Slicing a valley into transverse oscillators

(a) A particle in two dimensions has H = −∇² + V with V = 2x⁴ + (x² + 2)²y² (ħ²/2m = 1). E₀ is its lowest energy. Bound E₀ from below by solving for y at fixed x, and from above by a trial state.
(b) As in (a), with V = 2x⁴ + (2x² + 2)²y².
(c) As in (a), with V = 2x⁴ + (4x² + 2)²y².

Bounds are rounded outwards (lower ones down, upper ones up). Gaps and percentages come from the rounded numbers as printed.

(a) At fixed x the y oscillator has energy at least x² + 2. So E₀ is at least the lowest level of a particle on the line, for which now V = 2x⁴ + x² + 2. Its ground state is even, so work on x > 0. For real W(x), integrating ‖ψ′ + Wψ‖² by parts gives H = A†A + U, with A = d/dx + W and U = V + W′ − W² (W(0) = 0 leaves no boundary term). As A†A ≥ 0, E₀ ≥ inf U, and a number lies under U if the difference can be written with no negative term.

With W = ax, U = 2x⁴ + (1 − a²)x² + a + 2, and inf U is largest near a = 1.52. For W = 3x/2,
  W′ = 3/2 and W² = 9x²/4
  U = 2x⁴ − 5x²/4 + 7/2
  U − 33/10 = 2x⁴ − 5x²/4 + 1/5 = 2(x² − 5/16)² + 3/640 ≥ 0
so E₀ ≥ 33/10 = 3.3.

With W = bx² + ax, U = (2 − b²)x⁴ − 2abx³ + (1 − a²)x² + 2bx + a + 2, and inf U is largest near a = 1.49 and b = 0.416. For W = 2x²/5 + 3x/2,
  W′ = 4x/5 + 3/2 and W² = 4x⁴/25 + 6x³/5 + 9x²/4
  U = 46x⁴/25 − 6x³/5 − 5x²/4 + 4x/5 + 7/2
  U − 52/15 = 46x⁴/25 − 6x³/5 − 5x²/4 + 4x/5 + 1/30 = (x − 3/4)²(46x²/25 + 39x/25 + 11/200) + x/200 + 23/9600 ≥ 0
so E₀ ≥ 52/15 > 3.466.

Upper bound, in the plane. Under ψ², let x and y be independent Gaussians with variances α and β, and means 0. The Gaussian has ⟨H⟩ = 1/(4α) + 1/(4β) + 6α² + β(3α² + 4α + 4), and α = 1/4 and β = 5/24 give E₀ ≤ 1 + 6/5 + 3/8 + 415/384 = 7019/1920 < 3.656.

So 3.466 ≤ E₀ ≤ 3.656, a gap of 5.3% of the zero-point energy. Numerically (uncertified) E₀ ≈ 3.6183. On the same scale the lower bounds 3.300 and 3.466 miss it by 8.8% and 4.2%, and the upper by 1.0%. The problem on the line has its level near 3.6075, so slicing causes 7.1% of the best lower bound's miss.

(b) At fixed x the y oscillator has energy at least 2x² + 2. So E₀ is at least the lowest level of a particle on the line, for which now V = 2x⁴ + 2x² + 2.

With W = ax, U = 2x⁴ + (2 − a²)x² + a + 2, and inf U is largest near a = 1.77. For W = 5x/3,
  W′ = 5/3 and W² = 25x²/9
  U = 2x⁴ − 7x²/9 + 11/3
  U − 269/75 = 2x⁴ − 7x²/9 + 2/25 = 2(x² − 1/5)² + x²/45 ≥ 0
so E₀ ≥ 269/75 > 3.586.

With W = bx² + ax, U = (2 − b²)x⁴ − 2abx³ + (2 − a²)x² + 2bx + a + 2, and inf U is largest near a = 1.75 and b = 0.353. For W = 5x²/12 + 7x/4,
  W′ = 5x/6 + 7/4 and W² = 25x⁴/144 + 35x³/24 + 49x²/16
  U = 263x⁴/144 − 35x³/24 − 17x²/16 + 5x/6 + 15/4
  U − 1117/300 = (x − 4/5)²(263x²/144 + 527x/360 + 67/3600) + (83/900)(x − 2/5)² ≥ 0
so E₀ ≥ 1117/300 > 3.723.

Upper bound, in the plane. The Gaussian has ⟨H⟩ = 1/(4α) + 1/(4β) + 6α² + β(12α² + 8α + 4), and α = 1/5 and β = 1/5 give E₀ ≤ 5/4 + 5/4 + 6/25 + 152/125 = 989/250 = 3.956.

So 3.723 ≤ E₀ ≤ 3.956, a gap of 6.0% of the zero-point energy. Numerically (uncertified) E₀ ≈ 3.8827. On the same scale the lower bounds 3.586 and 3.723 miss it by 7.6% and 4.1%, and the upper by 1.9%. The problem on the line has its level near 3.8525, so slicing causes 19% of the best lower bound's miss.

(c) At fixed x the y oscillator has energy at least 4x² + 2. So E₀ is at least the lowest level of a particle on the line, for which now V = 2x⁴ + 4x² + 2.

With W = ax, U = 2x⁴ + (4 − a²)x² + a + 2, and inf U is largest near a = 2.21. For W = 9x/4,
  W′ = 9/4 and W² = 81x²/16
  U = 2x⁴ − 17x²/16 + 17/4
  U − 41/10 = 2x⁴ − 17x²/16 + 3/20 = 2(x² − 17/64)² + 91/10240 ≥ 0
so E₀ ≥ 41/10 = 4.1.

With W = bx² + ax, U = (2 − b²)x⁴ − 2abx³ + (4 − a²)x² + 2bx + a + 2, and inf U is largest near a = 2.21 and b = 0.272. For W = 3x²/10 + 11x/5,
  W′ = 3x/5 + 11/5 and W² = 9x⁴/100 + 33x³/25 + 121x²/25
  U = 191x⁴/100 − 33x³/25 − 21x²/25 + 3x/5 + 21/5
  U − 21/5 = 191x⁴/100 − 33x³/25 − 21x²/25 + 3x/5 = x(x − 2/3)²(191x/100 + 232/195) + (12/325)x(x − 25/18)² ≥ 0
so E₀ ≥ 21/5 = 4.2.

Upper bound, in the plane. The Gaussian has ⟨H⟩ = 1/(4α) + 1/(4β) + 6α² + β(48α² + 16α + 4), and α = 1/6 and β = 1/6 give E₀ ≤ 3/2 + 3/2 + 1/6 + 4/3 = 9/2 = 4.5.

So 4.20 ≤ E₀ ≤ 4.50, a gap of 6.9% of the zero-point energy. Numerically (uncertified) E₀ ≈ 4.356. On the same scale the lower bounds 4.10 and 4.20 miss it by 5.9% and 3.6%, and the upper by 3.3%. The problem on the line has its level near 4.284, so slicing causes 46% of the best lower bound's miss.